Ranking 4 shapes of H₆⁵⁺

Shape I: Sites 1–6 are fixed at (0,0,1), (0,1,0), (0,2,1), (1,0,0), (1,1,1) and (2,2,1), in units of 2.8/√2.
Shape II: Sites 1–6 are fixed at (0,1,1), (1,0,1), (2,1,1), (2,2,0), (2,2,2) and (3,0,1), in units of 2.8/√2.
Shape III: Sites 1–6 are fixed at (0,0,1), (1,1,1), (1,2,0), (2,1,0), (2,2,1) and (3,3,1), in units of 2.8/√2.
Shape IV: Sites 1–6 are fixed at (0,0,1), (0,1,0), (1,1,1), (1,2,2), (2,0,1) and (2,2,1), in units of 2.8/√2.
Each site holds a proton. An electron in ℝ³ has H = −½Δ − Σ Zᵢ/rᵢ in atomic units, Zᵢ being the 6 charges and rᵢ its distances to them. How do I, II, III and IV rank by the ground energy E, and by E + U with the nuclear repulsion U?

Bounds are rounded outwards (lower ones down, upper ones up). Differences and the percentage come from the printed bounds.

First, each one's point group, its repulsion, and the upper bound from an atomic orbital exp(−Zᵢrᵢ) on the best site:
I (C₁): U = 9/2.8 + 2/√15.68 + 3/√23.52 + 1/5.6 is in [4.516522, 4.516523]. Site 5 feels the potential 5/2.8 ≈ 1.79, and gives E ≤ −2.26.
II (Cs): U = 5/2.8 + 3/√15.68 + 6/√23.52 + 1/√39.2 is in [3.940226, 3.940227]. Site 3 feels the potential 4/2.8 + 1/3.96 ≈ 1.68, and gives E ≤ −2.16.
III (C₂v): U = 8/2.8 + 4/√23.52 + 2/5.6 + 1/8.4 is in [4.158119, 4.158120]. Site 2 feels the potential 4/2.8 + 1/5.6 ≈ 1.61, and gives E ≤ −2.08.
IV (C₂): U = 7/2.8 + 2/√15.68 + 5/√23.52 + 1/5.6 is in [4.214630, 4.214631]. Site 3 feels the potential 5/2.8 ≈ 1.79, and gives E ≤ −2.26.

By Lieb's monotonicity theorem, E can't fall if none of the 15 distances shrinks. No matching of equal nuclei does that for any two of I, II, III and IV.

Write E = −k²/2. Relative to −½Δ + k²/2, each k/rᵢ has the eigenvalue 1/n on the nth shell of Sturmians (hydrogen orbitals with exponent k) about its site. Raising these to 1/(N+1) past shell N can only strengthen the attraction, and dropping them only weaken it, so finite matrices enclose E (Birman–Schwinger). The table has these enclosures, and how many of the 6 pairs they order.
N | I | II | III | IV | by E | by E+U | time
2 | [−3.59, −1.38] | [−3.58, −1.16] | [−3.59, −1.32] | [−3.59, −1.25] | 0 | 0 | 60 ms
4 | [−2.52, −2.15] | [−2.33, −1.87] | [−2.46, −1.96] | [−2.41, −1.99] | 0 | 0 | 90 ms
6 | [−2.439, −2.378] | [−2.228, −2.157] | [−2.34, −2.20] | [−2.326, −2.270] | 4 | 5 | 0.3 s
8 | [−2.427, −2.405] | [−2.211, −2.182] | [−2.317, −2.285] | [−2.312, −2.288] | 5 | 6 | 1.1 s

N = 8 leaves open III/IV in E. The ground state is invariant under its point group, and the same shells give a floor ρ under the second invariant level. So an invariant Gaussian trial function with variance σ² has Temple's E ≥ ⟨H⟩ − σ²/(ρ − ⟨H⟩).
III: 246 functions (8.2 s) give E ≤ ⟨H⟩ ≤ −2.305221 and σ² ≤ 4.67×10⁻⁵; with ρ = −1.89, E(III) ≥ −2.305221 − 4.67×10⁻⁵/0.415221 ≥ −2.30534.
IV: 364 functions (11 s) give E ≤ ⟨H⟩ ≤ −2.3027851 and σ² ≤ 2.93×10⁻⁵; with ρ = −1.85, E(IV) ≥ −2.3027851 − 2.93×10⁻⁵/0.4527851 ≥ −2.302850.

With the best bounds above, the differences in E are III − I in [0.099, 0.122], IV − III in [0.00237, 0.00256] and II − IV in [0.091, 0.121]. So I < III < IV < II. The widest enclosure is 15% of the least difference between I and II, 0.194. Despite a smaller U, III binds the electron better than IV. The single orbitals wrongly put II below III and IV below III. The differences in E + U are III − II in [0.094, 0.124], IV − III in [0.05888, 0.05907] and I − IV in [0.177, 0.200]. So II < III < IV < I.